The Ising ferromagnet in a field on a two-dimensional net with coordination 3, 4 and 6, from its Lee–Yang zeros

The infinite net has sites A, B, C and D in each cell (r₁,r₂). The bonds are A–B, A–B(−1,0), A–C(−1,0), A–C(0,−1), A–D, A–D(0,−1), B–C, C–D and their translates, where a bare letter means cell 0. Relative to all spins up, each bond of unlike spins has weight u = e^(−2βJ) = 3/4, and each down spin z = e^(−2βh) = 1/2. Bound p = lim (ln Z)/N per site.

Bounds, including that on the zeros' angle, are rounded outwards (lower ones down, upper ones up). Gaps come from the printed numbers.

By Lee and Yang all zeros lie at z = e^(iθ), so p is the mean of g(x) = ½ ln(1/4 + (1/2)x) over x = 2 − 2cos θ in [0, 4], and g's derivatives alternate in sign. The cluster expansion p = Σ bₖzᵏ gives cₖ = ⟨cos kθ⟩ = −k bₖ, and then ⟨x⟩ = 2 − 2c₁, ⟨x²⟩ = 6 − 8c₁ + 2c₂, and so on.

A cell has two sites of coordination 3, one site of coordination 4 and one site of coordination 6, eight bonds, two triangles and one four-ring. Expanding the density of down spins on Weitz's tree of self-avoiding walks gives, per cell of four sites:
4b₁ = 2u³ + u⁴ + u⁶, so c₁ ≈ −0.3345
4b₂ = 2u⁵ − u⁶ + 2u⁷ + (3/2)u⁸ − 4u⁹ − 2u¹⁰ − (1/2)u¹², so c₂ ≈ −0.1425
4b₃ = u⁶ + 2u⁷ + 2u⁸ + (26/3)u⁹ − 12u¹⁰ − 22u¹¹ + (22/3)u¹² + 6u¹³ − u¹⁴ + 6u¹⁵ + 3u¹⁶ + (1/3)u¹⁸, so c₃ ≈ −0.1201
4b₄ = 9u⁸ + 4u⁹ + 3u¹⁰ − 10u¹¹ − (145/2)u¹² + 2u¹³ + 71u¹⁴ − 26u¹⁵ + (71/4)u¹⁶ + 70u¹⁷ − 22u¹⁸ − 32u¹⁹ − 3u²⁰ − 8u²¹ − 4u²² − (1/4)u²⁴, so c₄ ≈ −0.02537
4b₅ = u⁸ + 14u⁹ + 18u¹⁰ − 36u¹¹ − 18u¹² − 54u¹³ − 95u¹⁴ + (872/5)u¹⁵ − 33u¹⁶ − 100u¹⁷ + 567u¹⁸ + 76u¹⁹ − (3029/5)u²⁰ − 68u²¹ + 94u²² − 100u²³ + 55u²⁴ + 84u²⁵ + 12u²⁶ + 10u²⁷ + 5u²⁸ + (1/5)u³⁰, so c₅ ≈ 0.06643
The next cₖ are about 0.0651, 0.0363, 0.0177, −0.0223, −0.0459.

For k = 0, 1, …, the moments mₖ = ⟨xᵏ⟩ begin 1, 21865/8192, then about 8.39131, 28.5664, 101.359, 368.476. The means of (4 − x)xᵏ begin 10903/8192, then about 2.28496, 4.99882, 12.9062, 36.9617. These means, and the rules and series below, use the unrounded cₖ.

A Gauss, Radau or Lobatto rule replaces the spectrum by a few weighted nodes with the same moments up to order K, fixing none, one or both ends of x's range as nodes. The others are the roots of a polynomial that is orthogonal under the weight which vanishes at those ends. The rule integrates a Hermite interpolant of g, whose remainder has one sign, so rules with a node at 0 give lower bounds and the others upper bounds.
K = 1: Lobatto gives 0.33273 g(0) + 0.66727 g(4) ≈ −0.23063 + 0.27055, so p ≥ 0.039.
   Gauss gives g(2.669), so p ≤ 0.231.
K = 2: Radau gives 0.15104 g(0) + 0.84896 g(3.1439) ≈ −0.10469 + 0.25465, so p ≥ 0.149.
   Radau gives 0.5829 g(1.717) + 0.4171 g(4) ≈ 0.0300 + 0.1691, so p ≤ 0.200.
K = 3: Lobatto gives 0.07162 g(0) + 0.5763 g(2.188) + 0.3521 g(4) ≈ −0.050 + 0.085 + 0.143, so p ≥ 0.178.
   Gauss, from the roots of x² − 4.868x + 4.601, gives 0.3978 g(1.284) + 0.6022 g(3.584) ≈ −0.0227 + 0.2150, so p ≤ 0.193.
K = 4: Radau, from the roots of x² − 5.286x + 5.916, gives 0.03356 g(0) + 0.4277 g(1.609) + 0.5387 g(3.677) ≈ −0.0233 + 0.0113 + 0.1984, so p ≥ 0.1864.
   Radau, from the roots of x² − 4.019x + 3.144, gives 0.29679 g(1.0639) + 0.4397 g(2.955) + 0.263486 g(4) ≈ −0.03650 + 0.12019 + 0.10683, so p ≤ 0.1906.

Gaps are relative to the last row's midpoint, p ≈ 0.190, and K = 9 is skipped.
K | p ≥ | p ≤ | gap/p
5 | 0.1888 | 0.1901 | 0.68%
6 | 0.18952 | 0.18992 | 0.21%
7 | 0.18975 | 0.18988 | 0.068%
8 | 0.189820 | 0.189860 | 0.021%
10 | 0.1898502 | 0.1898542 | 0.0021%
These rules and 10 exact moments took 2 s. The cluster expansion begins with about 0.1673 + 0.01781 + 0.005004 + 0.0003965 ≈ 0.1905. Over a range of z, K = 8 gives:
z | p ≥ | p ≤
1/10 | 0.034206 | 0.034207
1/4 | 0.088720 | 0.088721
1/2 | 0.189820 | 0.189860
3/4 | 0.30381 | 0.30441
9/10 | 0.3758 | 0.3779

The magnetization is M = ⟨(3/4)/(1/4 + (1/2)x)⟩. That function's derivatives have the opposite signs, so the K = 10 rules swap sides and give 0.567717 ≤ M ≤ 0.567786. The lowest node of the upper rule for p, x = 0.685, proves that zeros come within 0.854 radians of z = 1.